Weighted clusters for the mixed-spin (1/2, 1) XXZ model on a 3/8-depleted body-centred cubic lattice, J = (1, 1), Δ = −0.25

Spins 1/2 (A and B sites) and 1 (C sites) sit on an infinite body-centred cubic lattice with 3/8 of its sites removed. Its 3D cell has five sites (A1, A2, B, C1, C2), and B(0,0,−1) is B shifted by (0,0,−1) cells. Each cell's twelve bonds form two symmetry classes:
class 1, J₁ = 1: A1–B, A1–B(0,0,−1), A2–B, A2–B(0,−1,0) (making sheets)
class 2, J₂ = 1: A1–C1, A1–C1(−1,0,0), A1–C2, A1–C2(1,0,0), A2–C1, A2–C1(−1,0,0), A2–C2(0,−1,1), A2–C2(1,−1,1) (making sheets)
H = Σ J (SˣᵢSˣⱼ + SʸᵢSʸⱼ + Δ SᶻᵢSᶻⱼ) counts each bond once, with Δ = −0.25 and ħ = 1. Bound the ground-state energy per site, e.

Bounds are rounded outwards (lower ones down, upper ones up), and the levels in the term-by-term sum down; a tiny safety margin can shift even round values. Gaps and percentages come from the printed numbers.

Let t₁, t₂ be the means of ⟨SˣSˣ + SʸSʸ⟩ over each class and z₁, z₂ those of ⟨SᶻSᶻ⟩ over each class. Then e = 0.8 t₁ + 1.6 t₂ − 0.2 z₁ − 0.4 z₂. One bond splits by its total Sᶻ, with levels −0.4375, 0.5625, −0.0625 in class 1; 0.0625 ± √(129/256), −0.125 in class 2. Term by term, e ≥ −(4/5) × 0.4375 − (8/5) × 0.6474 > −1.3859.

Any state bounds e from above. These repeat a unit along the given cell vectors, perhaps with commuting or disjoint gates on top, so that interval arithmetic can evaluate them on the infinite lattice.
optimized unit | repeated by | e ≤
five unentangled spins | (1,0,0) (0,1,0) (0,0,1) | −1 + 10⁻⁶
five spins with 12 commuting gates exp(−iθSᶻSᶻ), one a bond, in local axes | (1,0,0) (0,1,0) (0,0,1) | −1.0235
one 10-site cluster | (1,0,1) (1,0,−1) (0,1,0) | −1.0157
one 10-site cluster joined by two 4-site gates | (2,0,0) (0,1,0) (0,0,1) | −1.0239

For Anderson's cluster bound, spread one cell's total couplings, 4 for t₁, 8 for t₂, −1 for z₁ and −2 for z₂, over the matching terms in a cluster, to make an operator W. Averaged over its symmetry copies, ⟨W⟩ = 5e in the ground state, so e ≥ λ/5 for its lowest eigenvalue λ. The weights can be tuned, and other terms added with weights that cancel over equivalent places, since neither changes that average. These are six of 49 clusters tried with tuned weights, each the best trade-off of bound and simplicity in its size range, except V, picked as a weaker contrast:
I, A1 with three of its six neighbours: A1, B(0,0,−1), C1, C1(−1,0,0)
II, a class-1 bond with four of its eight neighbours: A1, B, A2, B(0,0,−1), C1, C1(−1,0,0)
III, a class-2 bond with six of its eight neighbours: A1, C1, A2, B, C1(−1,0,0), A1(1,0,0), B(0,0,−1), A2(1,0,0)
IV, A1 with its six neighbours and two further sites: A1, B, B(0,0,−1), A2, A2(0,1,−1), C1, C2, C1(−1,0,0), C2(1,0,0)
V, B with its four neighbours and four further sites: B, A1, A2, A1(0,0,1), A2(0,1,0), C1, C1(−1,0,0), C2(0,0,1), C2(1,0,1)
VI, a class-1 bond with seven of its eight neighbours and three further sites: A1, B, A2, A1(0,0,1), B(0,0,−1), C1, C1(−1,0,0), A2(0,1,−1), C2, C2(1,0,0), A1(1,0,0), A1(−1,0,0)

The table has certified lower bounds on e, with the number of free weights in brackets. The gap is from a row's best bound to the best trial state's energy, relative to that energy's magnitude, 1.0239.
cluster | sites | bonds by class | equal weights | tuned weights | added one- and two-site terms | added three-site terms | gap | seconds
I | 4 | 1+2 | −1.1501 | none free | none free | none free | 12% | <0.1
II | 6 | 3+4 | −1.1181 | −1.1164 (6) | none free | −1.1164 (10) | 9.0% | 0.3
III | 8 | 3+6 | −1.1075 | −1.0945 (14) | −1.0942 (31) | −1.0942 (73) | 6.9% | 1
IV | 9 | 4+8 | −1.0806 | −1.0649 (4) | none free | −1.0649 (8) | 4.0% | 0.7
V | 9 | 4+8 | −1.1011 | none free | none free | none free | 7.5% | 0.3
VI | 12 | 5+12 | −1.0820 | −1.0600 (18) | −1.0599 (38) | not run | 3.5% | 14
On VI, tuned weights close 38% of the gap from −1.0820 and added one- and two-site terms 0.17%. The 8 sites of III beat the 9 of V by 0.0069.

Number the sites of IV from 1 to 9. Each row's terms share its weight evenly.
for | terms | equal weight | mean in a ground state of that W | tuned weight
t₁ | 1–2, 1–3 | 2 | −0.269 | 3.5
t₁ | 2–4, 3–5 | 2 | −0.288 | 0.5
t₂ | 1–6, 1–7, 1–8, 1–9 | 4 | −0.538 | 7
t₂ | 4–6, 4–8, 5–7, 5–9 | 4 | −0.575 | 1
z₁ | 1–2, 1–3 | −0.5 | −0.023 | −0.7
z₁ | 2–4, 3–5 | −0.5 | −0.042 | −0.3
z₂ | 1–6, 1–7, 1–8, 1–9 | −1 | −0.046 | −1.4
z₂ | 4–6, 4–8, 5–7, 5–9 | −1 | −0.084 | −0.6
Equal weights let t₂ be −0.575 on 4–6 but −0.538 on the equivalent 1–6. Tuning gives these two terms the weights 0.25 and 1.8, and both means become −0.544 in a mixture of the tuned W's lowest states. For total Sᶻ = 1/2, 3/2, 5/2, 7/2, 9/2, W's lowest levels are −5.3243, −5.2116, −4.9767, −4.5971, −4.0248, and no other sector goes below the least of them. With these rounded weights, interval Cholesky factorization proves W ≥ −5.3243, so e ≥ −1.0649.

The best lower bound is the table's entry for VI with added one- and two-site terms, whose certificate isn't printed. So −1.0599 ≤ e ≤ −1.0239, which is 0.0239 to 0.0599 below the unentangled state's −1. Quantum Monte Carlo on 1080 sites at temperature 1/20 gives an uncertified −1.0298 ± 0.0003, 84% of the way from the lower bound to the upper.
uncertified mean | optimum of cluster VI | best trial state | difference × coefficient in e
t₁ | −0.2709 | −0.2600 | 0.0087
t₂ | −0.5413 | −0.5193 | 0.0352
z₁ | −0.0232 | −0.0155 | −0.0015
z₂ | −0.0459 | −0.0294 | −0.0066
The last column adds up to 0.0358, which differs from cluster VI's gap of 0.0360 owing to rounding.

Retuning cluster IV, without added terms, at other values of Δ gives these bounds, beside its uncertified means:
Δ | e ≥ | t₁ | t₂ | z₁ | z₂
−0.85 | −1.0119 | −0.27 | −0.54 | −0.02 | −0.04
−0.65 | −1.0286 | −0.27 | −0.54 | −0.02 | −0.04
−0.45 | −1.0463 | −0.27 | −0.54 | −0.02 | −0.05
−0.05 | −1.0844 | −0.27 | −0.54 | −0.02 | −0.05
0.15 | −1.1047 | −0.27 | −0.54 | −0.03 | −0.05
0.55 | −1.1475 | −0.27 | −0.54 | −0.03 | −0.06
Used as a trial state at another Δ, the original ground state has energy e + (0.8 z₁ + 1.6 z₂)(Δ + 0.25), which can't be below that row's bound. Since e ≤ −1.0239, Δ = 0.55 gives 0.8 z₁ + 1.6 z₂ ≥ (−1.1475 + 1.0239)/0.8 ≥ −0.155 and Δ = −0.85 gives 0.8 z₁ + 1.6 z₂ ≤ (−1.0119 + 1.0239)/(−0.6) ≤ −0.020.